Proving the ground-state spin of a seven-site cluster with 10 bonds as the repulsion varies

The seven sites have one orbital each, and the 10 bonds are 1–2–…–7, 1–4, 2–4, 2–5 and 5–7. The Hamiltonian is H = −t Σ hᵢⱼ + U Σ nᵢ↑nᵢ↓, where hᵢⱼ = Σσ (c†ᵢσ cⱼσ + h.c.) hops along a bond. Here t = −1, so energies are in units of |t|.

E(S) is the finite model's lowest energy with five electrons and total spin S. Which spin is lowest at each point of 4 ≤ U ≤ 12?

Lower bounds are rounded down, intervals where the spin is proved are rounded inwards, and those that contain a crossing outwards. Percentages come from the printed intervals.

The one-electron levels are −2.161, −1 (twice), −0.692, 0, 1.692 and 3.161, so five free electrons leave an open shell, with three in the two orbitals at −1. Values on a grid prove nothing in between, but each E is a minimum of functions linear in U, and so is concave. It therefore lies above the chord through any two lower bounds, between their points, and below the straight line ⟨H(U)⟩ of any one trial state, whose slope is that state's number of doubly occupied sites. The lower bounds below come from verified Cholesky factorizations (the numbers of multiplets are 490 for S = 1/2 and 224 for S = 3/2; 0.4 s in all), and the lines from the lowest state at each point, rounded upwards.

U | E(1/2) ≥ | line above E(1/2) | E(3/2) ≥ | line above E(3/2) | other spins ≥
4 | −5.6199 | −6.3587 + 0.1848U | −5.5835 | −6.3228 + 0.1849U | −4.8529
5 | −5.4575 | −6.1697 + 0.1425U | −5.4244 | −6.105 + 0.1362U | −4.8529
6 | −5.3312 | −6.0025 + 0.112U | −5.3062 | −5.9206 + 0.1025U | −4.8529
7 | −5.2310 | −5.8574 + 0.0896U | −5.2162 | −5.7686 + 0.079U | −4.8529
8 | −5.1503 | −5.7326 + 0.0728U | −5.1461 | −5.644 + 0.0623U | −4.8529
9 | −5.0841 | −5.6251 + 0.0602U | −5.0902 | −5.5414 + 0.0502U | −4.8529
12 | −4.9431 | −5.3822 + 0.0367U | −4.9756 | −5.3235 + 0.029U | −4.8529

The lines above E(3/2) from U = 9 and 12 meet at U ≈ 10.278, at a height of −5.0254. The nearest rival chord, under E(1/2), is at −5.0240 there and clears both ends too, so S = 3/2 on that whole interval. Between U = 8 and 9, the chord under E(3/2) minus the line −5.7326 + 0.0728U above E(1/2) goes from 0.0041 to −0.0128, which gives S = 1/2 from 8 up to 8.24. Between U = 9 and 8, the chord under E(1/2) minus the line −5.5414 + 0.0502U above E(3/2) goes from 0.0055 to −0.0105, which gives S = 3/2 from 9 down to 8.66. The points were chosen one at a time, each near the middle of a stretch that was still open, skipping any where the two lowest E(S) nearly tie numerically at both ends. Using every interval's chords and the lines from its two ends, they decide this much:

point added | proved | share of the range left open
4 and 12 | S = 1/2 on (4, 4.33); S = 3/2 on (11.42, 12) | 89%
8 | S = 1/2 on (4, 4.47) and (7.89, 8.13); S = 3/2 on (10.58, 12) | 73%
6 | S = 1/2 on (4, 4.78), (5.09, 6.76) and (7.44, 8.13); S = 3/2 on (10.58, 12) | 43%
9 | S = 1/2 on (4, 4.78), (5.09, 6.76) and (7.44, 8.24); S = 3/2 on (8.66, 12) | 18%
7 | S = 1/2 on (4, 4.78) and (5.09, 8.24); S = 3/2 on (8.66, 12) | 9.1%
5 | S = 1/2 on (4, 8.24); S = 3/2 on (8.66, 12) | 5.3%

The doublet and the quartet cross somewhere in 8.24 ≤ U ≤ 8.66. At U = 8 their lines' slopes are 0.0728 and 0.0623, so raising U favours the quartet.